The first electron miniband of an InGaAs-based superlattice with three layers in 9 nm

At zero in-plane momentum, an electron's envelope u(z) has H = −(d/dz) p (d/dz) + V, with p = (38.1/m) meV nm² for a relative mass m. These model layers repeat without end:

layer | material | d (nm) | V (meV) | m
1 | In0.52Al0.48As | 2.5 | 520 | 0.075
2 | In0.53Ga0.47As | 5 | 0 | 0.043
3 | InP | 1.5 | 240 | 0.08

Enclose miniband 1 for all Bloch vectors, in meV.

All bounds are rounded outwards (lower ones down, upper ones up). Widths, gaps and percentages come from the printed bounds.

A free (Neumann) cut lets u jump, so it can only lower the levels. A hard (Dirichlet) one forces u = 0, and can only raise them. Neither leaves any dependence on the Bloch vector. Cutting all three interfaces leaves boxes with levels V + p(jπ/d)², from j = 0 if free and j = 1 if hard. Here p ≈ 508.0, 886.0, 476.3 and pπ²/d² ≈ 802.2, 349.8, 2089. Rounded outwards, the free levels start 0, 240 and the hard ones 350, 1323.

Each level is certified by a count. A layer's solution with end values u and w gives ⟨H − E⟩ = a(u² + w²) − 2buw, where q = √(|E − V|/p), a = pq cot qd and b = pq/sin qd (hyperbolic if E < V). Adding these forms gives an exact Schur complement, a cyclic matrix in which neighbouring interfaces couple by −b (the last by +b if u is antiperiodic). So the levels below E number Σ ⌊qd/π⌋, over layers with E > V, plus that matrix's negative pivots (Wittrick–Williams).

By Floquet theory the bottom of miniband 1 is the first periodic level. At E = 100, with p and q unrounded in the later columns:

layer | E − V | q | qd | a | b
1 | −420 | 0.9093 | 2.273 | 471.81 | 96.16
2 | 100 | 0.3359 | 1.680 | −32.56 | 299.44
3 | −140 | 0.5422 | 0.813 | 384.60 | 285.02

From the interface before layer 1, the diagonal is 856.41, 439.25, 352.04 and the corner entry −285.02. These rounded entries have pivots 856, 428, 0.79, of the same signs as the exact ones, so the count is 0 + 0 = 0 and the bottom is above 100.

The top of miniband 1 is the first antiperiodic level. At E = 112.1:

layer | E − V | q | qd | a | b
1 | −407.9 | 0.8961 | 2.240 | 465.639 | 98.013
2 | 112.1 | 0.3557 | 1.778 | −66.405 | 322.080
3 | −127.9 | 0.5182 | 0.777 | 379.014 | 287.644

From the interface before layer 1, the diagonal is 844.653, 399.234, 312.609 and the corner entry 287.644. These rounded entries have pivots 845, 388, −0.24, of the same signs as the exact ones, so the count is 0 + 1 = 1 and the top is below 112.1.

Bisecting on the same count gives the levels for each choice of cut:

cut at | bottom ≥ | top ≤ | excess over the last row's width | time
every interface | 0 | 350 | 2819% | –
middle of layer 1 only | 98.1 | 114.3 | 35% | 51 ms on average
middle of layer 2 only | 90 | 361 | 2160% | –
middle of layer 3 only | 77.1 | 139.2 | 418% | –
no cut | 100.09 | 112.08 | – | 25 ms

The free cut in layer 1 loses about 2.0 at the bottom. Adding γu² just after it and subtracting γu² just before it changes nothing in the uncut crystal, but makes the bound 99.59 at γ = 84, 100.09 at γ = 170 and 95.59 at γ = 340 meV nm. These γ are chosen from the uncut crystal's edge state, as about half, once and twice its p(du/dz)/u ≈ 169 there.

With no cut, the bottom is also at most 100.10 and the top at least 112.07, so the width lies in [11.97, 11.99]. Miniband 2 starts in [380.13, 380.14], so the gap above lies in [268.05, 268.07].